Building the Kantorovich potential of six electrons on 13 sites of a triangular lattice

A finite lattice model has six electrons, at most one per site. Along two unit vectors at 60°, the sites are A (0,0), B (1,0), C (2,0), D (3,0), E (1,1), F (2,1), G (3,1), H (0,2), J (3,2), K (0,3), L (1,3), M (2,3), P (1,4):

  A B C D
     E F G
    H     J
     K L M
        P

The Coulomb pair energy 60/r is rounded to w = 60, 35, 30, 23, 20, 17, 17, 15, 14, 13 at squared distances r² = 1, 3, 4, 7, 9, 12, 13, 16, 19, 21. The mean occupations are ρ = A 0.7, B 0.3, C 0.2, D 0.6, E 0.5, F 0.6, G 0.6, H 0.2, J 0.6, K 0.5, L 0.6, M 0.3, P 0.3. A plan is a mixture of configurations (lists of occupied sites) with these means, and V is the least mean repulsion of any plan. No quantum state with these occupations has less.

The pair energies are
   B  C  D  E  F  G  H  J  K  L  M  P
A 60 30 20 35 23 17 30 14 20 17 14 13
B    60 30 60 35 23 35 17 23 20 17 15
C       60 60 60 35 30 23 23 23 20 17
D          35 60 60 23 30 20 23 23 17
E             60 30 60 23 35 30 23 20
F                60 35 35 30 35 30 23
G                   23 60 23 30 35 23
H                      20 60 35 23 23
J                         23 35 60 30
K                            60 30 35
L                               60 60
M                                  60

Given any potential u on the sites, call a configuration's repulsion minus its sum of u its net energy. If c is the lowest of the 1716 net energies, averaging gives V ≥ c + Σ u_i ρ_i. Start from the Fermi–Amaldi potential, 5/6 of Σ_{j≠i} w_ij ρ_j, rounded: u = A 100, B 156, C 182, D 152, E 170, F 184, G 167, H 161, J 141, K 140, L 154, M 161, P 132. The lowest is BCGHMP, with c = 439 − 156 − 182 − 167 − 161 − 161 − 132 = −520, so V ≥ −520 + 907.1 = 387.1.

If every lowest configuration has at most k electrons in a set S, but ρ(S) > k, raising u on S by δ gains δ(ρ(S) − k), until a fuller configuration ties. Each step scans many sets for an S with a large gain. It lists the configurations that are lowest, then one that ties with them soonest and its present net energy.
1. S = ADEFGJK has ρ = 4.1 but gets 1 from BCGHMP. ACEGKM has 4 there, at 430 − 100 − 182 − 170 − 167 − 140 − 161 = −490, so δ = 30/3 = 10. Now u = (110, 156, 182, 162, 180, 194, 177, 161, 151, 150, 154, 161, 132), c = −530, V ≥ 418.1.
2. S = EFGJL has ρ = 2.9 but gets at most 2 from ACEGKM, ACGHMP, BCGHMP. BFGHJP has 3 there, at 457 − 156 − 194 − 177 − 161 − 151 − 132 = −514, so δ = 16. Now u = (110, 156, 182, 162, 196, 210, 193, 161, 167, 150, 170, 161, 132), c = −562, V ≥ 432.5.
3. S = ADEFKLP has ρ = 3.8 but gets at most 3 from ACEGKM, BFGHJP. AEFGKM has 4 there, at 465 − 110 − 196 − 210 − 193 − 150 − 161 = −555, so δ = 7. Now u = (117, 156, 182, 169, 203, 217, 193, 161, 167, 157, 177, 161, 139), c = −583, V ≥ 438.1.
4. S = ADFGJL has ρ = 3.7 but gets at most 3 from ACEGKM, AEFGKM. ADEFJL has 5 there, at 475 − 117 − 169 − 203 − 217 − 167 − 177 = −575, so δ = 8/2 = 4. Now u = (121, 156, 182, 173, 203, 221, 197, 161, 171, 157, 181, 161, 139), c = −595, V ≥ 440.9.
5. S = LMP has ρ = 1.2 but gets 1 from ADEFJL, AEFGKM, BDFHJL. ACEGLM has 2 there, at 459 − 121 − 182 − 203 − 197 − 181 − 161 = −586, so δ = 9. Now u = (121, 156, 182, 173, 203, 221, 197, 161, 171, 157, 190, 170, 148), c = −604, V ≥ 442.7.
6. S = KL has ρ = 1.1 but gets 1 from ACEGLM, ADEFJL, ADEJLP, AEFGKM, AEFGLP, BDFHJL. ADEJKL has 2 there, at 420 − 121 − 173 − 203 − 171 − 157 − 190 = −595, so δ = 9. Now u = (121, 156, 182, 173, 203, 221, 197, 161, 171, 166, 199, 170, 148), c = −613, V ≥ 443.6.
7. S = DG has ρ = 1.2 but gets 1 from ACEGLM, ADEFJL, ADEJKL, ADEJLP, AEFGKM, AEFGLP, BDFHJL. ADEGLM has 2 there, at 452 − 121 − 173 − 203 − 197 − 199 − 170 = −611, so δ = 2. Now u = (121, 156, 182, 175, 203, 221, 199, 161, 171, 166, 199, 170, 148), c = −615, V ≥ 444.
8. S = GJ has ρ = 1.2 but gets 1 from ACEGLM, ADEFJL, ADEGLM, ADEGLP, ADEJKL, ADEJLP, AEFGKM, AEFGLP, BDFHJL. ACEGJL has 2 there, at 462 − 121 − 182 − 203 − 199 − 171 − 199 = −613, so δ = 2. Now u = (121, 156, 182, 175, 203, 221, 201, 161, 173, 166, 199, 170, 148), c = −617, V ≥ 444.4.
9. S = ACDFGHJKLMP has ρ = 5.2 but gets 5 from ACEGJL, ACEGLM, ADEFJL, ADEGLM, ADEGLP, ADEJKL, ADEJLP, AEFGKM, AEFGLP, BDFHJL. ACGHJL has 6 there, at 422 − 121 − 182 − 201 − 161 − 173 − 199 = −615, so δ = 2. Now u = (123, 156, 184, 177, 203, 223, 203, 163, 175, 168, 201, 172, 150), c = −627, V ≥ 444.8.
10. S = CDFGKL has ρ = 3.1 but gets at most 3 from ACEGJL, ACEGLM, ACGHJL, ADEFJL, ADEGLM, ADEGLP, ADEJKL, ADEJLP, ADFHJL, AEFGKM, AEFGLP, BDFHJL. BDFJKL has 4 there, at 476 − 156 − 177 − 223 − 175 − 168 − 201 = −624, so δ = 3. Now u = (123, 156, 187, 180, 203, 226, 206, 163, 175, 171, 204, 172, 150), c = −636, V ≥ 445.1.
11. S = JMP has ρ = 1.2 but gets 1 from ACEGJL, ACEGLM, ACGHJL, ADEFJL, ADEGLM, ADEGLP, ADEJKL, ADFHJL, AEFGKM, AEFGLP, BDFHJL, BDFJKL. BDFJKP has 2 there, at 423 − 156 − 180 − 226 − 175 − 171 − 150 = −635, so δ = 1. Now u = (123, 156, 187, 180, 203, 226, 206, 163, 176, 171, 204, 173, 151), c = −637, V ≥ 445.3.

The lowest configurations can now be mixed into ρ, and such a plan attains the bound:
probability | configuration | repulsion | sum of u
0.2 | ACGHJL | 422 | 1059
0.2 | AEFGKM | 465 | 1102
0.2 | BDFJKP | 423 | 1060
0.1 | ADEFJL | 475 | 1112
0.1 | ADEGLM | 452 | 1089
0.1 | ADEGLP | 430 | 1067
0.1 | BDFJKL | 476 | 1113
Hence V = 0.2·422 + 0.2·465 + 0.2·423 + 0.1·475 + 0.1·452 + 0.1·430 + 0.1·476 = 445.3, which is 98.9 below the mean field, Σ_{i<j} w_ij ρ_i ρ_j = 544.2. Relative to that 98.9, the gap was 59% initially, 7.3% after step 3, 1.7% after step 6, 0.51% after step 9 and 0.20% after step 10.

A state with this density exceeds V by its mean net energy above c. The next configurations are ACFGKM (1 above), ACFJKL (1 above), ADEGKM (1 above), AEFGLM (1 above), ACFJKP (2 above) and ADEJLP (2 above), which ties with one other. So any state with this density, quantum or classical, whose repulsion is at most 445.4 has at least 90% of its probability on the 13 lowest ones.